Building a superpotential for a soft-core van der Waals well in two dimensions, one function at a time

In the continuum in two dimensions, H = −∇² + V(r) (ħ = 1, mass ½), with V(r) = −200/(1 + r⁶). Bound the lowest level E with m = 0 and with |m| = 2 by factorizing H. Errors are relative to the binding energy.

Bounds are rounded outwards (lower ones down, upper ones up). Errors come from the printed numbers, unless stated otherwise.

For m = 0 and any φ(r), let A = d/dr − 1/(2r) + φ. On reduced radial functions H = A†A + L, where L = V + φ′ + φ/r − φ², so E ≥ inf L (Barta), as A†A ≥ 0. If the solution of Au = 0 has a finite norm and energy, it gives the upper bound ⟨L⟩. Maximizing inf L is a convex problem. Of 27 candidate terms, each step adds the one that does best and can be rounded and proved in interval arithmetic, with near ties going to the shorter formula. A few of the others, picked by rank, are compared with it, using unrounded and uncertified optima. The tables give each step's bounds, L at a few radii, and the time to round and prove the lower bound. Errors are measured from the middle of the node count's interval.

1. Alone, r/√(1 + r²) leaves an error of 2.0%. Using r/(1 + r²) instead would make it 1.2 times as large, and using r e^(−r²) instead would make it 1.3 times as large. With φ = 5r/√(1 + r²), L = 10/√(1 + r²) − 25r²/(1 + r²) − 5r²/(1 + r²)^(3/2) − 200/(1 + r⁶) ≥ −194.3, tightest at r ≈ 0.45. Here u = √r exp(−5√(1 + r²)).
2. Adding r e^(−4r²) removes 55% of the error. That gain would be 92% as large with r/√(0.25 + r²), under 1% with 1/√r and under 1% with a constant. With φ = 8r/√(1 + r²) − 4r e^(−4r²), L = 16/√(1 + r²) − 64r²/(1 + r²) − 8r²/(1 + r²)^(3/2) − 200/(1 + r⁶) − 8e^(−4r²) + 32r²e^(−4r²) + 64r²e^(−4r²)/√(1 + r²) − 16r²e^(−8r²) ≥ −192.2, tightest at r ≈ 0 and 0.51. Here u = √r exp(−8√(1 + r²) − 0.5e^(−4r²)).
3. Adding r/(0.25 + r²) removes 45% of the error. That gain would be 81% as large with r/√(0.04 + r²), 37% with e^(−r) and under 1% with 1/r. With φ = 3r/√(1 + r²) − 18r e^(−4r²) + 4.96r/(0.25 + r²), φ′ = 3/(1 + r²)^(3/2) + 18(8r² − 1)e^(−4r²) − 19.84(1 + 2r)(2r − 1)/(1 + 4r²)² and L ≥ −191.41, tightest at r ≈ 0.22 and 0.56.
4. Adding r e^(−r²) removes 38% of the error. That gain would be about as large with r/√(0.25 + r²). With φ = 13.5r/√(1 + r²) − 11r e^(−4r²) + 3.3r/(0.25 + r²) − 10.8r e^(−r²), φ′ = 13.5/(1 + r²)^(3/2) + (88r² − 11)e^(−4r²) − 13.2(1 + 2r)(2r − 1)/(1 + 4r²)² + 10.8(2r² − 1)e^(−r²) and L ≥ −191.05, tightest at r ≈ 0.23 and 0.55.

A validated node count gives −190.454 < E < −190.453.
step | lower | error | upper | error | L(0.03) | L(0.17) | L(0.33) | L(0.53) | L(0.8) | time
1 | −194.3 | 2.0% | −185.5 | 2.6% | −190.0 | −191.0 | −193.2 | −193.3 | −161.9 | 10 ms
2 | −192.2 | 0.92% | −189.65 | 0.42% | −192.0 | −191.3 | −190.9 | −192.1 | −170.0 | 30 ms
3 | −191.41 | 0.50% | −189.99 | 0.24% | −190.37 | −191.28 | −190.96 | −191.29 | −174.5 | 50 ms
4 | −191.05 | 0.31% | −190.34 | 0.060% | −190.24 | −190.93 | −190.81 | −190.96 | −178.8 | 90 ms

Refitting without one term multiplies the final unrounded error by 1.8 (r/√(1 + r²)), 2.6 (r e^(−4r²)), 2.1 (r/(0.25 + r²)) and 1.6 (r e^(−r²)). At step 4 the dual optimum (uncertified), the lowest-energy distribution that these terms can't rule out, puts probabilities 0.6076, 0.3911 and 0.0013 at r ≈ 0.229, 0.558 and 4.34. Its ⟨r⟩ ≈ 0.363 and ⟨V⟩ ≈ −197 compare with the true 0.347 and −197.

For |m| = 2, L = V + φ′ + 5φ/r − φ².

1. Alone, r/(4 + r²) leaves an error of 4.0%. Using r e^(−0.25r²) instead would make it about the same, and using r/√(1 + r²) instead would make it 1.1 times as large. With φ = 36r/(4 + r²), L = 216/(4 + r²) − 1368r²/(4 + r²)² − 200/(1 + r⁶) ≥ −167.5, tightest at r ≈ 0.60. Here u = r^(5/2) (4 + r²)⁻¹⁸.
2. Adding r/(1 + r²) removes 48% of the error. That gain would be 93% as large with r/√(0.25 + r²). With φ = 74r/(4 + r²) − 12.3r/(1 + r²), L = −73.8/(1 + r²) + 444/(4 + r²) − 126.69r²/(1 + r²)² + 1820.4r²/((1 + r²)(4 + r²)) − 5624r²/(4 + r²)² − 200/(1 + r⁶) ≥ −164.4, tightest at r ≈ 0.56 and 2.5. Here u = r^(5/2) (4 + r²)⁻³⁷ (1 + r²)^(6.15).
3. Adding r e^(−0.25r²) removes 30% of the error. That gain would be 88% as large with r/√(4 + r²). With φ = 52r/(4 + r²) − 17r/(1 + r²) + 10.2r e^(−0.25r²), L = −102/(1 + r²) + 312/(4 + r²) − 255r²/(1 + r²)² + 1768r²/((1 + r²)(4 + r²)) − 2808r²/(4 + r²)² − 200/(1 + r⁶) + 61.2e^(−0.25r²) − 5.1r²e^(−0.25r²) + 346.8r²e^(−0.25r²)/(1 + r²) − 1060.8r²e^(−0.25r²)/(4 + r²) − 104.04r²e^(−0.5r²) ≥ −163.4, tightest at r ≈ 0.63.

A validated node count gives −161.064 < E < −161.063.
step | lower | error | upper | error | L(0.2) | L(0.4) | L(0.55) | L(0.71) | L(0.9) | time
1 | −167.5 | 4.0% | −159.0 | 1.3% | −149.9 | −159.9 | −166.8 | −163.3 | −133.6 | 10 ms
2 | −164.4 | 2.1% | −160.08 | 0.61% | −162.2 | −162.8 | −164.3 | −160.3 | −137.9 | 30 ms
3 | −163.4 | 1.5% | −160.90 | 0.10% | −161.2 | −160.4 | −162.5 | −162.1 | −147.7 | 50 ms

At step 2 the dual optimum (uncertified), the lowest-energy distribution that these terms can't rule out, puts probabilities 0.98 and 0.02 at r ≈ 0.58 and 2.5. Its ⟨r⟩ ≈ 0.618 and ⟨V⟩ ≈ −189 compare with the true 0.553 and −189.

These factorizations alone put the excitation energy between 26.9 and 30.2.